Delsarte–Yudin and Cohn–Woo three-point bounds for 35 particles on the sphere S⁶ with the long-range repulsion −r^(3/2)

N = 35 classical particles lie on the unit sphere in ℝ⁷, and r is the chord between two. The energy E sums −r^(3/2) over all 595 pairs, and E₀ is its minimum.

Bounds are rounded outwards (lower ones down, upper ones up). The percentages that pairs and triples leave or close come from the printed bounds.

With t = x·y = 1 − r²/2, a pair has f(t) = −(2 − 2t)^(3/4). The zonal polynomials of S⁶ are P₁ = t, P₂ = (7t² − 1)/6, P₃ = (3t³ − t)/2, P₄ = (33t⁴ − 18t² + 1)/16, … By the addition theorem, each structure factor S_k = 1 + (2/35) Σ_pairs P_k(t) is a sum of squares. For h = Σ c_k P_k,
E = 612.5 c₀ − 17.5 h(1) + Σ_pairs (f − h) + 17.5 Σ_(k≥1) c_k S_k,
so E₀ ≥ 612.5 c₀ − 17.5 h(1) if h ≤ f and c₁, c₂, … ≥ 0.

Where should h touch f? The uniform moments are ⟨t^j⟩ = 0, 1/7, 0, 1/21, … If S₁ to S_m vanished, a particle's 34 partners would have Σ t^j = 35⟨t^j⟩ − 1 = −1, 4, −1, 2/3, … up to j = m. Rule m, the Gauss or Radau quadrature for these sums, puts w partners at each root t of a polynomial. As f's derivatives are nonnegative, its Hermite interpolant there is an h ≤ f. Each has c_k ≥ 0, and proves E₀ ≥ 17.5 Σ w f. The last column is the rule's own 1 + Σ w P_(m+1)(t), which no real configuration can make negative. All entries are calculated from the unrounded t and w.
m | polynomial | t (w) | f(t) | lower bound | S_(m+1)
1 | 34t + 1 | −1/34 (34) | −1.719 | −1022.7 | −4.6
2 | (t + 1)(11t − 1) | −1 (3.75), 1/11 (30.25) | −2.828, −1.566 | −1014.50 | −4.1
3 | 9t² + 2t − 1 | −0.462 (13.05), 0.240 (20.95) | −2.237, −1.369 | −1012.5013 | 0
The rule for m = 4 is the same. Rule 3 has S₅ = 2.2, S₆ = 1.7, S₇ = 0.19, S₈ = 0.75, S₉ = 1.3, and nothing negative up to k = 16, so by duality those degrees add nothing.

For an explicit h of degree 3, round the nodes to −0.45, −0.45, 0.25, 0.25 (doubled where h is tangent). Calculated unrounded and shown to 7 decimals, f's divided differences are
order 0: −2.2222786, −2.2222786, −1.355403, −1.355403
order 1: 1.1494544, 1.2383937, 1.355403
order 2: 0.127056, 0.1671562
order 3: 0.0572859
h = −2.2222786 + 1.1494544(t + 0.45) + 0.127056(t + 0.45)² + 0.0572859(t + 0.45)²(t − 0.25)
= −1.6821953 + 1.2625159t + 0.1642919t² + 0.0572859t³
= −1.6587251 + 1.2816113 P₁ + 0.1408216 P₂ + 0.0381906 P₃.
Here f − h = (t + 0.45)²(t − 0.25)² f⁽⁴⁾(ξ)/24 ≥ 0, h(1) = −0.198102 and E₀ ≥ −1012.503.

Could real particles follow rule 3? Call its shells A, B. The polynomials ℓ_a = Σ ℓ_ak P_k that are 1 on shell a and 0 on the others are 0.3419 − 1.423 P₁, 0.6581 + 1.423 P₁. Sums of their products would be uniform averages, so a pair in shell c, at t, would carry 35 Σ ℓ_ak ℓ_bk P_k(t)/n_k − ℓ_a(1)δ_bc − ℓ_b(1)δ_ac triangles with the other sides a and b, where n_k = 1, 7 counts harmonics. The table uses the unrounded t and ℓ.
ab on c | Gram determinant | count
AA on A | 0.161 | 1.571
AB on A | 0.617 | 10.476
BB on A | 0.617 | 10.476
AA on B | 0.617 | 6.524
AB on B | 0.617 | 6.524
BB on B | 0.855 | 13.429
The counts aren't all integers. About one particle, each of its B partners would see others at azimuthal cosines −0.552 (×6.524), 0.194 (×13.429), so (from the unrounded values) their structure factors on S⁵ would start 0, 0, 0, 0.72, 2.29, 1.03.

For three distinct particles x, y, z let u = x·y, v = x·z, p = y·z − uv and q = (1 − u²)(1 − v²). The zonal polynomials of the azimuths about x become Q₀ = 1, Q₁ = p, Q₂ = (6p² − q)/5, Q₃ = (8p³ − 3pq)/5, Q₄ = (80p⁴ − 48p²q + 3q²)/35, Q₅ = (24p⁵ − 20p³q + 3pq²)/7, … Averaged over triples, M_k[i, j] = 33⟨u^i v^j Q_k⟩ + ⟨u^(i+j) (1 − u²)^k⟩ is positive semidefinite, by the same addition theorem, and the Gram determinant requires q ≥ p². A semidefinite program adds this up to total degree D, and interval arithmetic verifies its bound.
D | moments | nearest shells t (w) with w > 0.06, uncertified | lower bound | seconds
6 | 22 | −0.46 (13), 0.24 (21) | no gain | 0.09
8 | 40 | −0.46 (13), 0.24 (21) | no gain | 0.2
10 | 66 | −0.46 (13), 0.24 (21) | no gain | 0.5
12 | 101 | −0.46 (13), 0.24 (21) | no gain | 1.1

The best of 1000 numerical descents has, numerically, 2 kinds of site (21 + 14). Its pairs lie at t = −0.520 (×84), −0.459 (×42), −2/5 (×105), 0.208 (×210), 0.242 (×42), 0.299 (×7), 3/10 (×105), where f = −2.303, −2.232, −2.165, −1.412, −1.366, −1.288, −1.287 (at the unrounded t). Its verified energy gives −1012.5013 ≤ E₀ ≤ −1012.4570. Random positions average −985.87, so the correlation energy (the amount that the upper bound saves) is 26.59. Pairs alone leave 0.17% of the correlation energy. Triples close 0% of that at D = 6, 0% at D = 8, 0% at D = 10 and 0% at D = 12, leaving 0.17%.